The order of the low levels of CBe⁸⁺ at R = 1.25 bohr

Two electrons move in the continuum around fixed nuclei: C and Be are a distance R apart, where R = 1.25. In atomic units Ĥ = h₁ + h₂ + 1/r₁₂, with h = −∇²/2 − 6/r_C − 4/r_Be. Energies omit the nuclear repulsion, 24/1.25 = 19.2. The point group is C∞v, of whose rotations about the z axis only multiples of 45° are used to sort the states. Levels are numbered 1¹Σ⁺, 2¹Σ⁺, … in each sector. How much of their order can be proved?

Bounds are rounded outwards (lower ones down, upper ones up). Gaps come from the printed numbers.

The states of h below −3.27 are counted by the eigenvalues above 1 of its Birman–Schwinger kernel. Expanding that in 1300 Sturmians, with a bound on the rest, shows that eigenvalue number 19 is at most 0.968, so there are only 18: 8×σ + 4×π + δ. Gaussian orbitals |i⟩ approximate those, and 2×π + 3×σ more allow for correlation. Bounds on their residuals prove h ≥ Σ eᵢ|i⟩⟨i| − 3.27(1 − P), where P projects on all 25. These are the main ones used below, with their radius about the centre of charge, their mean inverse distance from each kind of centre (which shows where they sit) and their e:

orbital | √⟨r²⟩ | ⟨1/r_C⟩ | ⟨1/r_Be⟩ | e
1σ | 0.570 | 5.99 | 0.81 | −21.220
2σ | 0.808 | 0.88 | 3.90 | −12.926
3σ | 0.775 | 1.63 | 1.53 | −7.875
1π | 0.914 | 1.48 | 0.87 | −7.619
4σ | 1.2 | 1.58 | 0.60 | −6.801
2π | 1.2 | 0.95 | 1.14 | −5.548
5σ | 1.6 | 0.66 | 1.14 | −5.170
1δ | 1.4 | 0.80 | 0.70 | −4.410

Without repulsion a configuration has its bare energy, the sum of its e. A state with an electron outside P is only known to lie above −21.220 − 3.27 = −24.490, a ceiling on every bound from these orbitals. Bazley's projection restores part of the repulsion: by Cauchy–Schwarz, 1/r₁₂ is at least the operator that is (Q r₁₂ Q)⁻¹ on a set Q of configurations and 0 elsewhere, so that replacement lowers every level. Here Q holds all 625 products, and the true Ĥ in the same space gives upper bounds (7.6 s). Each gap is relative to the level's distance below the one-electron ion at −21.213.

level | leading configuration (uncertified) | its bare energy | lower | upper | gap
1¹Σ⁺ | (1σ)² 99% | −21.220 − 21.220 = −42.440 | −39.223 | −38.825 | 2.3%
1³Σ⁺ | 1σ 2σ over 99% | −21.220 − 12.926 = −34.146 | −33.302 | −33.277 | 0.21%
2¹Σ⁺ | 1σ 2σ over 99% | −21.220 − 12.926 = −34.146 | −33.284 | −33.251 | 0.27%
2³Σ⁺ | 1σ 3σ 98% | −21.220 − 7.875 = −29.095 | −27.844 | −27.798 | 0.70%
3¹Σ⁺ | 1σ 3σ 97% | −21.220 − 7.875 = −29.095 | −27.667 | −27.543 | 2.0%
1³Π | 1σ 1π 97% | −21.220 − 7.619 = −28.839 | −27.601 | −27.555 | 0.73%
1¹Π | 1σ 1π 94% | −21.220 − 7.619 = −28.839 | −27.513 | −27.431 | 1.3%
3³Σ⁺ | 1σ 4σ 97% | −21.220 − 6.801 = −28.021 | −26.821 | −26.778 | 0.77%
4¹Σ⁺ | 1σ 4σ 94% | −21.220 − 6.801 = −28.021 | −26.687 | −26.585 | 1.9%
2³Π | 1σ 2π 97% | −21.220 − 5.548 = −26.768 | −25.911 | −25.847 | 1.4%
2¹Π | 1σ 2π 94% | −21.220 − 5.548 = −26.768 | −25.871 | −25.775 | 2.1%
4³Σ⁺ | 1σ 5σ 98% | −21.220 − 5.170 = −26.390 | −25.797 | −25.750 | 1.0%
5¹Σ⁺ | 1σ 5σ 96% | −21.220 − 5.170 = −26.390 | −25.782 | −25.723 | 1.3%
1³Δ | 1σ 1δ over 99% | −21.220 − 4.410 = −25.630 | −24.934 | −24.824 | 3.0%
1¹Δ | 1σ 1δ over 99% | −21.220 − 4.410 = −25.630 | −24.933 | −24.819 | 3.2%

The same calculation puts every other level at −24.515 or above, so exactly 5·1 + 3·2 + 4·3 + 3·6 = 41 states lie lower, counting each level's spin and spatial degeneracy. The proved order is 1¹Σ⁺ < {1³Σ⁺, 2¹Σ⁺} < 2³Σ⁺ < {3¹Σ⁺, 1³Π} < 1¹Π < 3³Σ⁺ < 4¹Σ⁺ < {2³Π, 2¹Π, 4³Σ⁺, 5¹Σ⁺} < {1³Δ, 1¹Δ}, with chains of overlapping enclosures in braces. Within braces, 2³Π lies below 4³Σ⁺ and 5¹Σ⁺.

Separate Temple–Lehmann bounds with correlated Gaussians narrow 1¹Σ⁺ to [−38.8433312, −38.8432801], 1³Σ⁺ to [−33.2789516, −33.2788842] and 1³Π to [−27.56363, −27.56232].

Where one configuration makes up at least half of both a triplet and a singlet of the same symmetry, the best of these enclosures test Hund's rule. The means are those of the pure configuration in each spin:

configuration | levels | ⟨r₁₂⟩ | ⟨1/r₁₂⟩ | singlet − triplet | lower level
1σ 2σ | 1³Σ⁺, 2¹Σ⁺ | 1.25, 1.24 | 0.861, 0.889 | [−0.0051158, 0.0279516] | undecided
1σ 3σ | 2³Σ⁺, 3¹Σ⁺ | 0.923, 0.882 | 1.33, 1.62 | [0.131, 0.301] | triplet
1σ 1π | 1³Π, 1¹Π | 0.898, 0.855 | 1.35, 1.54 | [0.04932, 0.13263] | triplet
1σ 4σ | 3³Σ⁺, 4¹Σ⁺ | 0.942, 0.914 | 1.27, 1.53 | [0.091, 0.236] | triplet
1σ 2π | 2³Π, 2¹Π | 1.36, 1.35 | 0.900, 0.964 | [−0.024, 0.136] | undecided
1σ 5σ | 4³Σ⁺, 5¹Σ⁺ | 1.80, 1.80 | 0.636, 0.655 | [−0.032, 0.074] | undecided
1σ 1δ | 1³Δ, 1¹Δ | 1.44, 1.44 | 0.798, 0.804 | [−0.109, 0.115] | undecided